Hydrogen in a hard sphere with a field gradient and a rhombic field

In atomic units and without spin, H = ½p² − 1/r − 0.01(2z² − x² − y²) + 0.09(x² − y²) in the continuum ball r < 4, with ψ = 0 at its wall. Enclose E, the lowest level with L_z ≡ 0 mod 2, even parity in y and even parity in z. Levels are counted within that sector.

Bounds are rounded outwards (lower ones and floors down, upper ones up). Gaps come from the printed numbers.

Split off U = −0.01(2z² − x² − y²) + 0.09(x² − y²), which is at least −0.32 − 1.44 = −1.76 in the ball. The rest separates, and local energies bound its first levels:
level | orbital (m) | at least | with U = −1.76
1 | 1s | −0.4833 | −2.2433
2 | 2s | 0.4202 | −1.3398
3 | 3d (0) | 0.6213 | −1.1387
4 | 3d (2) | 0.6213 | −1.1387
5 | 5g (0) | 1.7299 | −0.0301
6 | 5g (2) | 1.7299 | −0.0301
7 | 5g (4) | 1.7299 | −0.0301
8 | 3s | 1.8727 | 0.1127
9 | 4d (0) | 2.0684 | 0.3084
10 | 4d (2) | 2.0684 | 0.3084
11 | 7i (0) | 3.1156 | 1.3556

Try f = (4 − r)Y(0, 0), where Y(ℓ, m) are normalized spherical harmonics with Condon–Shortley signs, taken real and going as cos mφ.
  (2z² − x² − y²)Y(0, 0) = r²[(2√5/5)Y(2, 0)], and ⟨r²⟩ = 32/7.
  (x² − y²)Y(0, 0) = r²[(2√15/15)Y(2, 2)], and ⟨r²⟩ = 32/7.
With ⟨½p²⟩ = 5/16 and ⟨1/r⟩ = 5/8, E ≤ 0.3125 − 0.625 ≤ −0.3125, and the variance is 0.2440. Temple's bound E ≥ ⟨H⟩ − variance/(ρ − ⟨H⟩) needs a floor ρ under level 2 but above ⟨H⟩, and −1.3398 is too low.

To raise it, replace U by sU − 1.76(1 − s), so that every level rises with s. A floor ρ for one level then stays valid at larger s. There, each negative root of (H − ρ)v = μ(H − ρ)²v in a basis gives a floor ρ + 1/μ for one of the levels below (Lehmann). With 168 polynomials, and each s chosen beforehand from their Ritz values:
s | floor used | new floors, from level 1 | seconds, given the matrices
0.5 | 1.3556 for level 11 | −1.3683, −0.5322, −0.3456, −0.1307, 0.6905, 0.8423, 0.9317, 0.9657, 1.1275, 1.3358 | 0.01
0.6 | 1.3358 for level 10 | −1.1945, −0.3821, −0.1841, 0.0721, 0.8330, 1.0066, 1.0969, 1.1558, 1.2976 | 0.01
0.65 | 1.2976 for level 9 | −1.1078, −0.3079, −0.1031, 0.1733, 0.9041, 1.0872, 1.1795, 1.2505 | 0.01
0.75 | 1.0872 for level 6 | −0.9347, −0.1611, 0.0591, 0.3751, 1.0459 | 0.01
1 | 1.0459 for level 5 | −0.5041, 0.1995, 0.4654, 0.8751 | 0.01
With ρ = 0.1995 as the floor for level 2, the single function f gives about −0.31250 − 0.2440/0.512, so E ≥ −0.79. Four orthogonal functions, each normalized, do better:
function | row of H | row of H² | coefficient
(4 − r)Y(0, 0) | −0.312, 0.331, 0.257, 0 | 0.3417, 0.0722, 0.2163, 0.1943 | 15
(4 − r)(r − 2)Y(0, 0) | 0.331, 0.438, 0.272, 0.188 | 0.0722, 1.0426, 0.6256, 0.9458 | −1
r²(4 − r)Y(2, 2) | 0.257, 0.272, 0.797, 0.514 | 0.2163, 0.6256, 1.5747, 3.4356 | −4
r²(4 − r)(r − 14/5)Y(2, 2) | 0, 0.188, 0.514, 2.595 | 0.1943, 0.9458, 3.4356, 14.0168 | 1
That mixture has ⟨H⟩ ≈ −97.497/243 ≈ −0.401, ⟨H²⟩ ≈ 70.4725/243 ≈ 0.2900 and variance 0.129, so −0.62 ≤ E ≤ −0.40.

Lehmann's lower bound is Temple's for the best mixture. Here it and Ritz's upper bound use polynomials in r, x, y and z that vanish at the wall, and Δ ≈ 0.704 is the distance to level 2.
degree | functions | Lehmann from 0.1995 | Ritz | gap/Δ | seconds, given the matrices
1 | 1 | −0.79 | −0.31 | 0.68 | 0.004
2 | 2 | −0.70 | −0.43 | 0.38 | 0.004
3 | 5 | −0.572 | −0.494 | 0.11 | 0.004
4 | 8 | −0.5108 | −0.5030 | 0.011 | 0.004
5 | 14 | −0.50457 | −0.50394 | 8.9e-4 | 0.004
7 | 30 | −0.5040988 | −0.5040918 | 9.9e-6 | 0.005
9 | 55 | −0.50409488 | −0.50409468 | 2.8e-7 | 0.007
The first floor, −1.3398, is below E itself.

The best function has ⟨2z² − x² − y²⟩ ≈ −0.0579 (f has 0) and ⟨x² − y²⟩ ≈ −0.505 (f has 0), and its largest weights are 0.98016 on Y(0, 0), 0.01949 on Y(2, 2), 3.1e-4 on Y(4, 4), 2.9e-5 on Y(2, 0) and 8.7e-6 on Y(4, 0) (uncertified).

Scaling the applied fields:
factor | steps in s | level 2's floor before | after | lower | upper
0.1 | 1 | 0.2442 | 0.4164 | −0.483467 | −0.483466
0.3 | 1 | −0.1078 | 0.3907 | −0.485061 | −0.485060
0.7 | 3 | −0.8118 | 0.2937 | −0.493135 | −0.493134
1 | 5 | −1.3398 | 0.1995 | −0.504095 | −0.504094
1.3 | 7 | −1.8678 | 0.0959 | −0.520609 | −0.520608